Delsarte–Yudin bounds for 140 particles on the sphere S² with the logarithmic repulsion −ln r

N = 140 classical particles lie on the unit sphere in ℝ³, and r is the chord between two. The energy E sums −ln r over all 9730 pairs, and E₀ is its minimum.

Bounds are rounded outwards (lower ones down, upper ones up). Gaps come from the printed bounds, and shares of the gap are rounded so that they add up.

With t = x·y = 1 − r²/2, a pair has f(t) = −½ ln(2 − 2t). The zonal polynomials of S² are P₁ = t, P₂ = (3t² − 1)/2, P₃ = (5t³ − 3t)/2, P₄ = (35t⁴ − 30t² + 3)/8, P₅ = (63t⁵ − 70t³ + 15t)/8, P₆ = (231t⁶ − 315t⁴ + 105t² − 5)/16, P₇ = (429t⁷ − 693t⁵ + 315t³ − 35t)/16, … By the addition theorem, each structure factor S_k = 1 + (1/70) Σ_pairs P_k(t) is a sum of squares. For h = Σ c_k P_k,
E = 9800 c₀ − 70 h(1) + Σ_pairs (f − h) + 70 Σ_(k≥1) c_k S_k,
so E₀ ≥ 9800 c₀ − 70 h(1) if h ≤ f and c₁, c₂, … ≥ 0.

Where should h touch f? The uniform moments are ⟨t^j⟩ = 0, 1/3, 0, 1/5, 0, 1/7, 0, 1/9, 0, … If S₁ to S_m vanished, a particle's 139 partners would have Σ t^j = 140⟨t^j⟩ − 1 = −1, 137/3, −1, 27, −1, 19, −1, 131/9, −1, … up to j = m. Rule m, the Gauss or Radau quadrature for these sums, puts w partners at each root t of a polynomial. As f's derivatives are nonnegative, its Hermite interpolant there is an h ≤ f. Each has c_k ≥ 0, and proves E₀ ≥ 70 Σ w f. The last column is the rule's own 1 + Σ w P_(m+1)(t), which no real configuration can make negative. The table skips some m, and its entries are calculated from the unrounded t and w.
m | polynomial | t (w) | f(t) | lower bound | S_(m+1)
1 | 139t + 1 | −0.007 (139) | −0.3502 | −3408 | −68
2 | (t + 1)(207t − 67) | −1 (34.74), 0.324 (104.26) | −0.6931, −0.1510 | −2789 | −76
3 | 204t² + 3t − 67 | −0.580 (69.48), 0.566 (69.52) | −0.5754, 0.07053 | −2456 | −52
4 | (t + 1)(335t² − 128t − 67) | −1 (15.44), −0.295 (71.21), 0.677 (52.35) | −0.6931, −0.4759, 0.2190 | −2319 | −56
7 | 217t⁴ + 7t³ − 183t² − 3t + 18 | −0.862 (24.15), −0.345 (45.27), 0.329 (45.28), 0.847 (24.29) | −0.6575, −0.4949, −0.1471, 0.5905 | −2142.1 | −38
14 | degree 8 | −1 (2.16), −0.889 (12.81), …, 0.450 (24.01), 0.749 (17.37), 0.936 (8.55) | −0.6931, −0.6646, …, −0.04780, 0.3449, 1.024 | −2074.54 | −27
20 | degree 11 | −1 (1.1), −0.943 (6.64), …, 0.648 (14.46), 0.828 (10.6), 0.948 (6.08) | −0.6931, −0.6787, …, 0.1757, 0.5340, 1.131 | −2069.717 | −7.3
21 | degree 11 | −0.981 (3.45), −0.900 (7.83), …, 0.653 (14.08), 0.829 (10.44), 0.948 (6.05) | −0.6883, −0.6675, …, 0.1830, 0.5378, 1.132 | −2069.688 | 5.4
At m = 22, the rule has a root outside (−1, 1). Rule 21 has S₂₃ = 26, S₂₄ = −5.2, S₂₅ = −9.9, S₂₆ = 2.7, S₂₇ = −2.5.

For an explicit h of degree 7, round the nodes to −0.9, −0.9, −0.3, −0.3, 0.3, 0.3, 0.8, 0.8 (doubled where h is tangent). Calculated unrounded and shown to 5 decimals, f's divided differences are
order 0: −0.6675, −0.6675, −0.47776, −0.47776, −0.16824, −0.16824, 0.45815, 0.45815
order 1: 0.26316, 0.31624, 0.38462, 0.51587, 0.71429, 1.25276, 2.5
order 2: 0.08847, 0.11396, 0.21875, 0.3307, 1.07695, 2.49447
order 3: 0.04247, 0.08733, 0.18658, 0.67841, 2.83504
order 4: 0.03738, 0.08271, 0.44712, 1.96057
order 5: 0.03778, 0.21436, 1.37586
order 6: 0.10387, 0.68324
order 7: 0.3408
h = −0.6675 + 0.26316(t + 0.9) + 0.08847(t + 0.9)² + 0.04247(t + 0.9)²(t + 0.3) + 0.03738(t + 0.9)²(t + 0.3)² + 0.03778(t + 0.9)²(t + 0.3)²(t − 0.3) + 0.10387(t + 0.9)²(t + 0.3)²(t − 0.3)² + 0.3408(t + 0.9)²(t + 0.3)²(t − 0.3)²(t − 0.8)
= −0.34788 + 0.49916t + 0.28193t² + 0.18753t³ − 0.10004t⁴ − 0.0513t⁵ + 0.44467t⁶ + 0.3408t⁷
= −0.21039 + 0.70329 P₁ + 0.34254 P₂ + 0.19679 P₃ + 0.11573 P₄ + 0.06339 P₅ + 0.0308 P₆ + 0.01271 P₇.
Here f − h = (t + 0.9)²(t + 0.3)²(t − 0.3)²(t − 0.8)² f⁽⁸⁾(ξ)/40320 ≥ 0, h(1) = 1.2549 and E₀ ≥ −2150.

Rule 21 violates S₂₄ ≥ 0. Linear programs go further, with h ≤ f proved in interval arithmetic.
degree | k > 21 held at S_k ≈ 0 | nearest shells t (w) with w ≥ 0.01, uncertified | lower bound | next S_k ≤ −0.002 (k ≤ 52) | seconds
24 | 24 | 0.653 (14.06), 0.83 (10.44), 0.948 (6.05) | −2069.687 | S₂₅ = −15 | 0.07
25 | 24, 25 | 0.655 (13.95), 0.83 (10.4), 0.948 (6.05) | −2069.682 | S₂₆ = −13 | 0.07
26 | 24, 25, 26 | 0.656 (13.77), 0.83 (10.36), 0.948 (6.04) | −2069.677 | S₂₇ = −16 | 0.07
27 | 24, 25, 26, 27 | 0.66 (13.36), 0.831 (10.29), 0.948 (6.03) | −2069.669 | S₂₈ = −16 | 0.1
52 | 24, 25, 26, 27, 28, 29, 30, 31, 32, 33, 34, 35, 36, 37, 41, 42, 43, 47, 48, 49, 50, 51, 52 | 0.8 (5.5), 0.848 (5.77), 0.949 (5.91) | −2069.606 | – | 0.3

The best of 1000 numerical descents has, numerically, the point group C1, 140 inequivalent sites and the Delaunay coordinations 5 (×13), 6 (×126), 7 (×1), with t from −1 to 0.958. Its verified energy gives −2069.606 ≤ E₀ ≤ −2069.352. Random positions average −1879.3, so the correlation energy (the amount that the upper bound saves) is 190.1. Relative to the correlation energy, the gap is 704% at degree 1, 379% at 2, 203% at 3, 131% at 4, 38% at 7, 2.7% at 14, 0.19% at 20, 0.18% at 21, 0.18% at 24, 0.17% at 25, 0.17% at 26, 0.17% at 27 and 0.13% at 52.

Of the remaining gap of 0.254, Σ (f − h) supplies 36.1% (all shares are uncertified, and from unrounded values). Here the trial's pairs are assigned to the relaxed optimum's nearest shell in t, for the first 7 of 23:
r | partners, relaxed | partners, trial | share of gap
0.321 | 5.91 | 5.94 | 33.1%
0.552 | 5.77 | 5.77 | 2.3%
0.632 | 5.50 | 5.76 | 0.3%
0.827 | 10.4 | 9.69 | 0.1%
0.915 | 4.54 | 5.27 | under 0.1%
1.010 | 2.10 | 3.14 | under 0.1%
1.089 | 12.8 | 10.34 | under 0.1%
The S_k supply 63.9%, with 26.1% from those that the next table leaves out. Forbidding P_k at degree 52 adds the last column to the relative gap. A 0 means zero within the solvers' tolerance.
k | c_k | relaxed S_k | trial S_k | share of gap | loss
1 | 0.740 | 0 | 0 | 0% | 1900%
2 | 0.399 | 0 | 1.1×10⁻⁶ | under 0.1% | 589%
17 | 0.00355 | 0 | 0.053 | 5.2% | 0.80%
18 | 0.00204 | 0 | 0.11 | 6.0% | 0.42%
19 | 0.00104 | 0 | 0.068 | 1.9% | 0.20%
20 | 0.000436 | 0 | 0.31 | 3.8% | 0.039%
21 | 0.000118 | 0 | 5.8 | 19.0% | 0.00033%
22 | 0 | 18 | 8.0 | 0% | 0
23 | 0 | 0.19 | 1.7 | 0% | 0
24 | 6.60×10⁻⁵ | 0 | 1.0 | 1.9% | 0.017%

No slack term can exceed the gap, so a ground state has every r ≥ 0.12 (by interval bounds on the last f − h; the trial's least is 0.291) and S₁ ≤ 0.254/(70c₁) ≤ 0.0050, or |Σx| ≤ 0.84.